The head of the 1 ← 0 band of ¹²C¹²⁸Te

For the ¹Σ⁺ state of ¹²C¹²⁸Te, let ρ = r/(1.893 Å) > 0 be the scaled bond length and z = 1 − 1/ρ. At rotational quantum number J, in cm⁻¹,

H_J = 0.4288(−d²/dρ² + J(J + 1)/ρ²) + V, V = 453500z² − 415000z³ − 488000z⁴ − 518000z⁵ + 16000000z⁶.

The constant B = 0.4288 belongs to the reduced mass 10.971 u. V was fitted to B3LYP/def2-TZVPP energies from 1.68 to 2.21 Å (rms error 3 cm⁻¹ about its unrounded minimum) and made to keep a single well outside that range; the rounded numbers define H_J.

Its eigenvalues are E(v, J), v = 0, 1, …. The R branch has lines R(J) = E(1, J + 1) − E(0, J). Find a J at which they stop rising and turn back, and prove it. All claims are about this model, not about experiment.

Bounds, including derived ones, are rounded outwards (lower ones down, upper ones up). Widths come from the rounded bounds, not all of which are printed.

An uncertified grid solution has rotational constants B₀ = 0.427598 and B₁ = 0.425187. With m = J + 1 the lines are then near 874.43 + 0.852785m − 0.002411m², highest at J ≈ 175.9. The centrifugal term −4Dm³, with D = 0.4288²/453500 = 4.05×10⁻⁷, moves this to 152.2, and the grid's own lines peak at J = 150. A proof needs opposite signs for

R(150) − R(149) = E(1, 151) − E(1, 150) − E(0, 150) + E(0, 149),
R(151) − R(150) = E(1, 152) − E(1, 151) − E(0, 151) + E(0, 150).

Upper bounds alone decide neither. Sharp lower bounds up to v = 1 need a rough one on v = 2. Sturm's theorem gives V ≥ 359000(z + 0.0036)² − 24 on z < 1. This Kratzer potential has the exact levels 359000·1.0036²·(1 − g/n²) − 24, with g = 359000/0.4288 = 837220.149 and n = v + ½ + √(g + (J + ½)²). Hence E(2, 149) ≥ 11269.6 (n = 929.630195), E(2, 150) ≥ 11391.4 (n = 929.791971), E(2, 151) ≥ 11514.1 (n = 929.954796) and E(2, 152) ≥ 11637.4 (n = 930.118671).

At J = 151, the 2 functions ρ^(1005.5 + k) exp(−980ρ), k = 0, 1, have Ritz values θ = 10040.590, 10859.200, rounded up. The residuals (H − θᵢ)φᵢ of the Ritz vectors have the Gram matrix

G ≈ [135.0, −6.650; −6.650, 511.3].

The distances to 11514.1 are d = 1474, 654.9. Lehmann's lower bounds are the eigenvalues of the matrix form of Temple's formula,

θᵢδᵢⱼ − Gᵢⱼ/√(dᵢdⱼ) ≈ [10040.498, 0.007; 0.007, 10858.419],

namely E(0, 151) ≥ 10040.497 and E(1, 151) ≥ 10858.419.

The table's first two rows take their upper bounds from ρ^1005.5 to ρ^1006.5, times exp(−980ρ), and each later row adds one power at either end. Widths of enclosures are relative to 2B = 0.8576, the spacing of lines near the band's origin. Bounds that are not printed are kept to 7 decimals. Lehmann's times leave out optimizing the Kratzer potential and the exponents.

lower bounds | width of E(0, 151) | width of E(1, 151) | R(150) − R(149) | R(151) − R(150) | time
Kratzer | 4320% | 11600% | [−136, 137] | [−136, 137] | 300 ms
Lehmann, 2 functions | 11% | 91% | [−1.0, 1.0] | [−0.9, 1.0] | 30 ms
Lehmann, 4 functions | 0.056% | 90% | [−0.8, 0.8] | [−0.8, 0.8] | 30 ms
Lehmann, 6 functions | 0.0031% | 0.046% | [−0.00016, 0.00071] | [−0.00674, −0.00591] | 30 ms
Lehmann, 8 functions | 1.2×10⁻⁵% | 0.0013% | [0.000256, 0.000277] | [−0.006345, −0.006319] | 40 ms
Lehmann, 10 functions | 1.2×10⁻⁵% | 1.2×10⁻⁵% | [0.0002674, 0.0002678] | [−0.0063309, −0.0063305] | 50 ms

Both signs are first decided with 8 functions. The last row gives

J | E(0, J) | E(1, J + 1) | R(J)
149 | [9794.1790437, 9794.1790438] | [10736.1805596, 10736.1805597] | [942.0015158, 942.0015160]
150 | [9916.9834446, 9916.9834447] | [10858.9852281, 10858.9852282] | [942.0017834, 942.0017836]
151 | [10040.5328364, 10040.5328365] | [10982.5282892, 10982.5282893] | [941.9954527, 941.9954529]

So the R branch of ¹²C¹²⁸Te turns back at J = 150, about 67.6 cm⁻¹ above the band's origin. The rigid estimate 175.9 is 26 lines too late, and the corrected one, 152.2, is 2 lines too late.

Gaps and ratios use the printed bounds unless stated. Intermediate decimals and uncertified values are each rounded from full precision.